Do 4pσ and 4dσ cross in LiHe⁴⁺?

An electron in ℝ³ has H = −½Δ − 3/r_A − 2/r_B in atomic units, with A and B fixed R apart. In ξ = (r_A+r_B)/R and η = (r_B−r_A)/R, the level 4pσ has axial angular momentum m = 0, 2 nodes in ξ and one node in η, and 4dσ has m = 0, one node in ξ and 2 nodes in η (the names are those of the united atom). Are their energies E(R) ever equal?

Bounds are rounded outwards (lower ones down, upper ones up). The column "apart by at least" and the percentage come from the printed bounds.

4pσ starts from charge 5's 4p as −25/32 − (5/16)R². 3sσ and 4pσ never cross, so at large R they end at −1/2 (n = 3 on A) and −9/32 (n = 4 on A), 4pσ with parabolic numbers n₁ = 2, n₂ = 1. There it is about −9/32 − 2/R + 4/R².
4dσ starts from charge 5's 4d as −25/32 − (5/112)R². 2sσ, 3pσ and 4dσ never cross, so at large R they end at −9/8 (n = 2 on A), −1/2 (n = 2 on B) and −1/2 (n = 3 on A) (in a tie B's state is lower, as it feels the larger neighbour), 4dσ with parabolic numbers n₁ = 1, n₂ = 1. There it is about −1/2 − 2/R.
These series put 4pσ lower at small R and 4dσ lower at large R.

With E = −2p²/R², 2r_Ar_B(H−E) is the sum of X = −∂(ξ²−1)∂ + p²(ξ²−1) − 5Rξ on ξ > 1 and Y = −∂(1−η²)∂ + p²(1−η²) − Rη on |η| < 1. 4pσ pairs X's third eigenvalue α with Y's second β, and 4dσ the second with the third. As α + β grows with p and vanishes at the level, a level is above a trial energy exactly when its α + β > 0 there. On Laguerre and Legendre series, X and Y are diagonal plus a sum of squares. Dropping the squares beyond a cut gives exact floors under α and β, and zeroing the coefficients beyond it gives ceilings.
At R = 0.8 and p = 0.515, 4pσ has α ≤ −2.3 and β ≤ 2.2, so α + β ≤ −0.1; 4dσ has α ≥ −6.01 and β ≥ 6.14, so α + β ≥ 0.13. So 4pσ < −2(0.515/0.8)² < 4dσ.
At R = 1.3 and p = 0.85, 4pσ has α ≥ −2.2 and β ≥ 2.4, so α + β ≥ 0.2; 4dσ has α ≤ −6.6 and β ≤ 6.4, so α + β ≤ −0.2. So 4dσ < −2(0.85/1.3)² < 4pσ.
Hence they cross between 0.8 and 1.3. At 1.3, cuts at N Laguerre and L Legendre terms give:
N | L | 4dσ | 4pσ | apart by at least | time
4 | 4 | [−0.916, −0.883] | [−0.836, −0.824] | 0.047 | 10 ms
5 | 6 | [−0.8841, −0.8840] | [−0.8250, −0.8249] | 0.059 | 9 ms

Bisecting [0.8, 1.3], with cuts that enclose each level to 1/30 of their difference before rounding:
R | 4pσ | 4dσ | lower | N, L (each the larger of the two levels')
1 | [−0.8444, −0.8443] | [−0.8397, −0.8395] | 4pσ | 5, 6
1.2 | [−0.833, −0.832] | [−0.869, −0.868] | 4dσ | 5, 5
1.1 | [−0.840, −0.838] | [−0.854, −0.853] | 4dσ | 5, 5
1.05 | [−0.8418, −0.8417] | [−0.8466, −0.8464] | 4dσ | 5, 6
1.02 | [−0.84335, −0.84331] | [−0.84238, −0.84236] | 4pσ | 5, 6
1.04 | [−0.8423, −0.8422] | [−0.8452, −0.8450] | 4dσ | 5, 6
1.03 | [−0.84284, −0.84280] | [−0.84376, −0.84374] | 4dσ | 5, 6
1.025 | [−0.843086, −0.843084] | [−0.843058, −0.843056] | 4pσ | 7, 7
1.028 | [−0.84294, −0.84292] | [−0.84348, −0.84346] | 4dσ | 6, 6
A crossing lies in [1.025, 1.028], a range of 0.29%. The product RE falls as R grows, by the virial theorem, so the energy there is between 1.028×(−0.84293)/1.025 ≥ −0.8454 and 1.025×(−0.84308)/1.028 ≤ −0.8406, using long cuts for 4pσ's floor at 1.028 and its ceiling at 1.025.

There, uncertified, 4pσ has kinetic energy 0.790, ⟨ξ⟩ = 3.26 and ⟨η⟩ = −0.20 in its eigenfunctions of X and Y, and 4dσ has 0.984, 3.37 and −0.05, so the slopes differ by 0.194/1.03 ≈ 0.19. Both have m = 0, yet the non-crossing rule fails, because α is a further conserved quantity: about −2.29 for 4pσ and −6.24 for 4dσ.

Since RE falls, on a stretch [x, y] the difference 4pσ − 4dσ is at least (y × 4pσ's floor at y − x × 4dσ's ceiling at x)/y:
on [2, 2.5], (2×0.95 − 2.5×0.73)/2.5 ≥ 0.0300;
on [1.72, 2], (1.72×0.93 − 2×0.77)/2 ≥ 0.0298;
on [1.54, 1.72], (1.54×0.91 − 1.72×0.8)/1.72 ≥ 0.0147;
on [1.42, 1.54], (1.42×0.9 − 1.54×0.81)/1.54 ≥ 0.0198;
on [1.332, 1.42], (1.332×0.888 − 1.42×0.816)/1.42 ≥ 0.0169;
on [1.3, 1.332], (1.3×0.884 − 1.332×0.823)/1.332 ≥ 0.0397.
That excludes a crossing from 1.3 to 2.5.